Frustrating spins 1/2 on a square cupola

All 12 sites have spin s = 1/2. H = Σ J Sᵢ·Sⱼ over 20 bonds:
J = 2 on 1–8, 1–9, 2–3, 3–10, 4–5, 5–11, 6–7, 7–12
J = 1 on 1–2, 3–4, 5–6, 7–8
J = x on 2–9, 4–10, 6–11, 8–12, 9–10, 9–12, 10–11, 11–12
As x rises from 0, bound the first point x* at which the ground state's total spin changes.

Bounds are rounded outwards (lower ones down, upper ones up), and the intercepts and slopes of the states' lines are rounded up. Percentages come from the printed bounds.

Write H = A + xB. For x ≤ 0, Lieb–Mattis applies to the sublattices {1,3,5,7} and {2,4,6,8…12}, of spins 4×1/2 = 2 and 8×1/2 = 4, so S = 2. Let E be the lowest energy with S = 2, and F that of the other 6 sectors. Certified diagonalization (<0.1 s) gives, at x = 0:
S | multiplets | energy ≥ | slope ⟨B⟩ ≤
0 | 132 | −8.155 | 0.167
1 | 297 | −8.199 | 0.289
2 | 275 | −8.490 | 1.290
3 | 154 | −5.635 | 1.682
4 | 54 | −2.435 | 1.883
5 | 11 | 1.177 | 1.973
The one sector left out has energy ≥ 4.999.

Split B into solvable pieces, with S(…) summing spins:
  S₉·S(2,10) ≥ −(1/2)×(1 + 1) = −1; likewise S₁₀·S(4,11), S₁₁·S(6,12) and S₁₂·S(8,9)
So B ≥ −4×1 = −4. By Weyl, F ≥ −8.199 − 4x while E's state at x = 0 gives E ≤ −8.489 + 1.29x, so x* ≥ 0.29/5.29 ≥ 0.0548.

E and F are concave, so they lie above their chords and below their states' lines ⟨A⟩ + x⟨B⟩. The spin holds while one of E's lines is under F's chords, and has changed once one of F's lines is under E's chords. A coarse scan first finds the spin changed at x = 0.5, so start there.
x = 0.5: E ≥ −7.937 with line −8.376 + 0.879x, and F ≥ −8.691 (S = 0) with line −7.584 − 2.211x.
  −8.489 + 1.29x minus F's chord is −0.29 at 0 and 0.847 at 0.5, so x* ≥ 0.5×0.29/1.137 ≥ 0.12.
  −7.584 − 2.211x minus E's chord is 0.906 at 0 and −0.7525 at 0.5, so x* ≤ 0.5×0.906/1.6585 ≤ 0.28.
x = 0.2: E ≥ −8.245 with line −8.475 + 1.155x, and F ≥ −8.161 (S = 1) with line −8.179 + 0.1x.
  [0, 0.2] is safe: at worst, at 0.2, −8.244 < −8.161.
  −8.475 + 1.155x minus F's chord is −0.083 at 0.2 and 0.7935 at 0.5, so x* ≥ 0.2 + 0.3×0.083/0.8765 ≥ 0.228.
  −7.584 − 2.211x minus E's chord is 0.2188 at 0.2 and −0.7525 at 0.5, so x* ≤ 0.2 + 0.3×0.2188/0.9713 ≤ 0.268.
x = 0.29: E ≥ −8.144 with line −8.457 + 1.083x, and F ≥ −8.244 (S = 0) with line −7.655 − 2.028x.
  −8.475 + 1.155x minus F's chord is −0.083 at 0.2 and 0.10395 at 0.29, so x* ≥ 0.2 + 0.09×0.083/0.18695 ≥ 0.239.
  −7.655 − 2.028x minus E's chord is 0.1844 at 0.2 and −0.09912 at 0.29, so x* ≤ 0.2 + 0.09×0.1844/0.28352 ≤ 0.259.
x = 0.25: E ≥ −8.1878 with line −8.4666 + 1.1156x, and F ≥ −8.176 (S = 1) with line −7.9422 − 0.9348x.
  [0.2, 0.25] is safe: at worst, at 0.25, −8.187 < −8.176.
  −8.4666 + 1.1156x minus F's chord is −0.0117 at 0.25 and 0.100924 at 0.29, so x* ≥ 0.25 + 0.04×0.0117/0.112624 ≥ 0.2541.
  −7.9422 − 0.9348x minus E's chord is 0.0119 at 0.25 and −0.069292 at 0.29, so x* ≤ 0.25 + 0.04×0.0119/0.081192 ≤ 0.2559.
x = 0.257: E ≥ −8.18 with line −8.4652 + 1.1099x, and F ≥ −8.1825 (S = 1) with line −7.9407 − 0.9407x.
  −8.4652 + 1.1099x minus F's chord is −0.011725 at 0.25 and 0.0025443 at 0.257, so x* ≥ 0.25 + 0.007×0.011725/0.0142693 ≥ 0.2557.

So 0.2557 ≤ x* ≤ 0.2559. The width is 0.078% of the lower end, and Weyl's bound reached 21% of that end. To first order in x, S = 1 would cross at (−8.199 + 8.49)/(1.29 − 0.289) ≈ 0.291. Classical spins start to cant near 0.211. Further diagonalization finds a ground state with S = 1 at x = 0.257; S = 0 at x = 0.5, 1, 1.5, 2, 3, 5 and 10.